A donor with three different masses

The masses along x, y and z are 1, 1.25 and 5/3. In effective atomic units H = ½p_x² + 0.4p_y² + 0.3p_z² − 1/r. Enclose E, the lowest level with even parity under x → −x, even parity under y → −y and even parity under z → −z, in the 3D continuum.

Bounds are rounded outwards (lower ones down, upper ones up). Gaps and percentages come from the printed numbers.

Lowering every inverse mass to 0.6 leaves a Coulomb level with n = 1, so E ≥ −1/(2·0.6·1²) ≥ −0.8334. The kinetic energy contains 0.3(p_x² + p_y² + p_z²) and 0.1(p_x² + p_y²). Each can take part of the charge, as a Coulomb problem in 3 and 2 dimensions with n ≥ 1 and 1/2. Shares in the ratio 0.6 : 0.05 give E ≥ −1/1.3 ≥ −0.7693. From above, the trial function e^(−λr) with nℓ, abs(m) = 1s, 0 has ⟨H⟩ = 0.4λ² − λ, and λ = 1.2 gives E ≤ −0.624.

To prove E ≥ ε, show that H − ε has no negative eigenvalue. For a share t of the kinetic energy, write H − ε = [t(p² + λ²)/2 − 1/r] + W. The bracket is diagonal in the Sturmians, which are Coulomb functions with the common exponent λ and ⟨1/r⟩ = 1. Its entries are tλn − 1, with n = radial nodes + ℓ + 1, so only the first few are negative. W is a sum of squares ‖Xψ‖². Projecting each Xψ on a few Sturmians can only lower it, and leaves a finite matrix (Bazley–Fox).

Take t = 0.6, λ = 1.5 and ε = −0.6751, so that W = 0.2p_x² + 0.1p_y² + 0.0001. Drop the last term, which is positive. Let c₁ to c₈ be ψ's coefficients on (nℓ, abs(m)) = (1s, 0), (2s, 0), (3s, 0), (3d, 2), (3d, 0), (4s, 0), (4d, 2), (4d, 0). The bracket is nonnegative on all others, and on these it gives
  −0.1c₁² + 0.8c₂² + 1.7c₃² + 1.7c₄² + 1.7c₅² + 2.6c₆² + 2.6c₇² + 2.6c₈².
Projected on n ≤ 3, the term in p_x² adds
  0.09000(c₁ + (√2/3)c₂ − (√3/3)c₃ − √2 c₄ + (√6/3)c₅ − (1/3)c₆ − (√3/3)c₇ + (1/3)c₈)²
  + 0.1000(c₂ − (√2/2)c₆ − (√6/2)c₇ + (√2/2)c₈)².
The term in p_y² adds
  0.04500(c₁ + (√2/3)c₂ − (√3/3)c₃ + √2 c₄ + (√6/3)c₅ − (1/3)c₆ + (√3/3)c₇ + (1/3)c₈)²
  + 0.05000(c₂ − (√2/2)c₆ + (√6/2)c₇ + (√2/2)c₈)².
The sum has the diagonal 0.0350, 0.980, 1.75, 1.97, 1.79, 2.69, 2.87, 2.69. Eliminating c₈ down to c₁ gives the pivots 2.69, 2.87, 2.69, 1.79, 1.96, 1.74, 0.965, 0.019. With no negative pivots, E ≥ −0.6751.

Now every square is projected on n ≤ N + 1 and ℓ ≤ max ℓ + 1. The upper bound is Rayleigh–Ritz's on n ≤ N, with its own λ, and both are checked in interval arithmetic.
N | max ℓ | functions | λ | t | lower | upper | gap/binding | seconds, given λ
1 | 0 | 1 | 1.5 | 0.59 | −0.673 | −0.624 | 0.077 | 0.07
2 | 1 | 2 | 1.5 | 0.57 | −0.654 | −0.6249 | 0.046 | 0.07
3 | 2 | 5 | 1.5 | 0.57 | −0.6434 | −0.63391 | 0.015 | 0.07
5 | 4 | 14 | 1.5 | 0.56 | −0.6379 | −0.63457 | 0.0052 | 0.08
7 | 6 | 30 | 1.5 | 0.56 | −0.6362 | −0.63465 | 0.0024 | 0.08
10 | 9 | 70 | 1.5 | 0.56 | −0.63529 | −0.634680 | 9.6e-4 | 0.1
14 | 10 | 154 | 1.5 | 0.56 | −0.63494 | −0.634686 | 4.0e-4 | 0.2
20 | 12 | 336 | 1.5 | 0.56 | −0.634783 | −0.634688 | 1.5e-4 | 0.4
28 | 15 | 672 | 1.5 | 0.56 | −0.634726 | −0.634688 | 6.0e-5 | 1
The binding energy obeys 0.634688 ≤ −E ≤ 0.634726, and relative gaps use its lower end. The earlier lower bounds fall short of the best upper one by 31% (heaviest mass), 21% (split charge) and 6.4% (the worked projection).

At N = 14 and ε = −0.63494, W = 0.22p_x² + 0.12p_y² + 0.02p_z² + 0.00494. Without the term in p_x², the bound is −0.78; without p_y², the bound is −0.713; without p_z², the bound is −0.649.

Keeping only the lowest angular momenta, at N = 14 and the same λ, with t searched afresh:
max ℓ | its weight in ψ at N = 28 (uncertified) | lower | upper
0 | 0.9926 | −0.6370 | −0.6249
2 | 0.0073 | −0.63496 | −0.63458
4 | 5.0e-5 | −0.63494 | −0.634685
6 | 4.1e-7 | −0.63494 | −0.634686
8 | 3.7e-9 | −0.63494 | −0.634686

The best Ritz function's moments (uncertified), with the first trial's in brackets, are ⟨1/r⟩ ≈ 1.27 (1.20), ⟨x²⟩ ≈ 0.745 (0.694), ⟨y²⟩ ≈ 0.628 (0.694), ⟨z²⟩ ≈ 0.504 (0.694), ⟨p_x²⟩ ≈ 0.452 (0.480), ⟨p_y²⟩ ≈ 0.532 (0.480) and ⟨p_z²⟩ ≈ 0.653 (0.480).

Other levels, bounded the same way:
sector | level | lower | upper | level − E ≥ | ≤
even in x, even in y, odd in z | 1 | −0.17622 | −0.17619 | 0.45846 | 0.45854
even in x, odd in y, even in z | 1 | −0.15755 | −0.15753 | 0.47713 | 0.47720
even in x, odd in y, odd in z | 1 | −0.07558 | −0.07557 | 0.55910 | 0.55916

The sector's lowest level of H + gp_z² is concave in g, and its slope is the mean ⟨p_z²⟩. So the chords between lower bounds at ±g and E ≤ −0.634688 enclose that mean.
g | lower at g | lower at −g | mean ≥ | ≤
0.09 | −0.584131 | −0.705950 | 0.56 | 0.80
0.009 | −0.628947 | −0.640703 | 0.637 | 0.669
0.0009 | −0.634139 | −0.635314 | 0.610 | 0.696